Six strictly correlated electrons in an exponential cloud with a dome-shaped core

In continuous three-dimensional space, six electrons have a density ρ that is the sum of a part ∝ (1 − r²/4)² for r < 2, holding 1.5, and a part ∝ exp(−0.4r), holding 4.5. Pairs at distance d repel with w = exp(−d/2)/d. V is the least mean repulsion of any plan, a joint distribution of the 6 positions with density ρ.

Bounds on V are rounded outwards (lower ones down, upper ones up), and percentages come from the printed numbers unless stated otherwise.

A first bound uses only ∫r²ρ = 1.5·(4/3) + 4.5·75 = 339.5. As Σ_{i<j} d² = 6Σ|r_i|² − |Σr_i|², the mean d² of the 15 pairs is at most (2/5)·339.5 = 135.8, and since w is falling and convex in d², V is at least 15 times w at that d²: V ≥ 0.0037.

Upper bounds. The mean number N(r) within r is 1, 2, … at r = 1.24, 2.89, 5.09, 7.27, 10.3. Cut ρ into 2400 thin shells of equal weight, deal them into 400 equally likely configurations, optimize each one's angles and rotate it at random. Placing electrons at N(r) = t, 1 + t, 2 + t, … for 0 < t < 1 gives V ≤ 0.20487, the zigzag t, 2 − t, 2 + t, 4 − t, 4 + t, … gives 0.17733, and annealing the deal gives 0.17707 (15 s).

Lower bounds. Suppose w ≥ g = u(r) + u(r′) + Σ_{l≤L} K_l(r, r′) P_l(cos θ) at all radii and mutual angles θ, where each kernel K_l is positive semidefinite. Summed over all pairs and self-pairs, its term is a sum of squared multipole moments, which average at least those of ρ (zero for l > 0). So V ≥ 5∫ρu + ½∬ρρK₀ − ½Σ∫ρK_l(r, r). A semidefinite program finds g in 18 radial splines, and interval arithmetic checks it everywhere, lowering it slightly where needed. Gaps to the best plan are relative to its repulsion:
L | unknowns | V ≥ | gap | time | g at r = r′ = 5.1
0 | 171 | 0.14078 | 20% | 5 s | 0.00060
1 | 342 | 0.17632 | 0.42% | 9 s | 0.00254 + 0.00235 cos θ
2 | 513 | 0.17643 | 0.36% | 14 s | 0.00268 + 0.00260 cos θ + 0.00012 P₂
3 | 684 | 0.17644 | 0.36% | 18 s | 0.00267 + 0.00258 cos θ + 0.00012 P₂
4 | 855 | no gain | 0.36% | 18 s | 0.00267 + 0.00257 cos θ + 0.00012 P₂
Terms of g under 0.000005 in size are left out.

So 0.17644 ≤ V ≤ 0.17707. What follows is uncertified. In the best plan, multipole fluctuations account for 3% of the unrounded gap (l = 0), 9% (l = 1) and 3% (l = 2). The rest is any other l, w − g on the plan's pairs, and discretization.

The bound's derivative approximates the Kantorovich potential v = δV/δρ; a trap −v would balance the repulsion. The last three columns are averages over the best plan, for an electron at r and for the count within r:
r | N(r) | ρ | v − v(16) | outward force | distance to nearest neighbour | count's variance
0.64 | 0.20 | 0.17 | 0.330 | 0.083 | 2.8 | 0.16
0.98 | 0.60 | 0.12 | 0.297 | 0.11 | 2.5 | 0.24
1.3 | 1.10 | 0.072 | 0.262 | 0.11 | 2.5 | 0.09
1.8 | 1.64 | 0.013 | 0.205 | 0.10 | 2.6 | 0.23
3.4 | 2.21 | 0.0029 | 0.0855 | 0.051 | 3.5 | 0.19
4.5 | 2.71 | 0.0019 | 0.0443 | 0.027 | 4.6 | 0.31
5.6 | 3.25 | 0.0012 | 0.0228 | 0.014 | 5.6 | 0.20
6.8 | 3.80 | 0.00075 | 0.0112 | 0.0065 | 6.7 | 0.49
8.1 | 4.33 | 0.00045 | 0.00539 | 0.0029 | 7.9 | 0.54
9.8 | 4.87 | 0.00023 | 0.00219 | 0.0011 | 9.7 | 0.11
12 | 5.36 | 9.4×10⁻⁵ | 0.000685 | 0.00044 | 11 | 0.23
16 | 5.79 | 1.9×10⁻⁵ | 0 | 5.3×10⁻⁵ | 15 | 0.16

How closely the rounded series for g follow w at r = r′ = 5.1:
θ | w | L = 1 | L = 3
15° | 0.38601 | 0.00481 | 0.00527
30° | 0.10119 | 0.00458 | 0.00498
45° | 0.03639 | 0.00420 | 0.00452
60° | 0.01531 | 0.00372 | 0.00395
75° | 0.00722 | 0.00315 | 0.00329
90° | 0.00376 | 0.00254 | 0.00261
105° | 0.00216 | 0.00193 | 0.00195
120° | 0.00137 | 0.00137 | 0.00137
150° | 0.00074 | 0.00050 | 0.00051
180° | 0.00060 | 0.00019 | 0.00021

Each program's dual is a relaxed pair distribution. In any plan 6 + 2⟨Σ_{i<j} P_l(cos θ)⟩ is a mean square, but these distributions need to keep it nonnegative only for l ≤ L:
l | L = 1 | L = 3 | plan
1 | 1.2 | 0.9 | 0.6
2 | −3.0 | 1.7 | 2.2
3 | 9 | 6 | 7
4 | 12 | 14 | 13
5 | 2.2 | 2.5 | 3
6 | 6 | 9 | 8

Some of the plan's configurations, as radii and angles from the outermost, with their repulsion before rounding:
19 at 0°, 9.1 at 161°, 5.4 at 88°, 3.2 at 75°, 2.5 at 59°, 0.50 at 143°: repulsion 0.179
16 at 0°, 8.0 at 90°, 6.8 at 133°, 3.6 at 89°, 1.9 at 30°, 0.74 at 155°: repulsion 0.178
14 at 0°, 7.3 at 96°, 5.5 at 101°, 4.8 at 101°, 1.6 at 2°, 0.91 at 171°: repulsion 0.177
12 at 0°, 6.9 at 94°, 6.3 at 96°, 4.7 at 98°, 1.4 at 1°, 1.0 at 172°: repulsion 0.176
11 at 0°, 8.2 at 87°, 7.5 at 90°, 4.2 at 95°, 1.3 at 167°, 1.2 at 3°: repulsion 0.176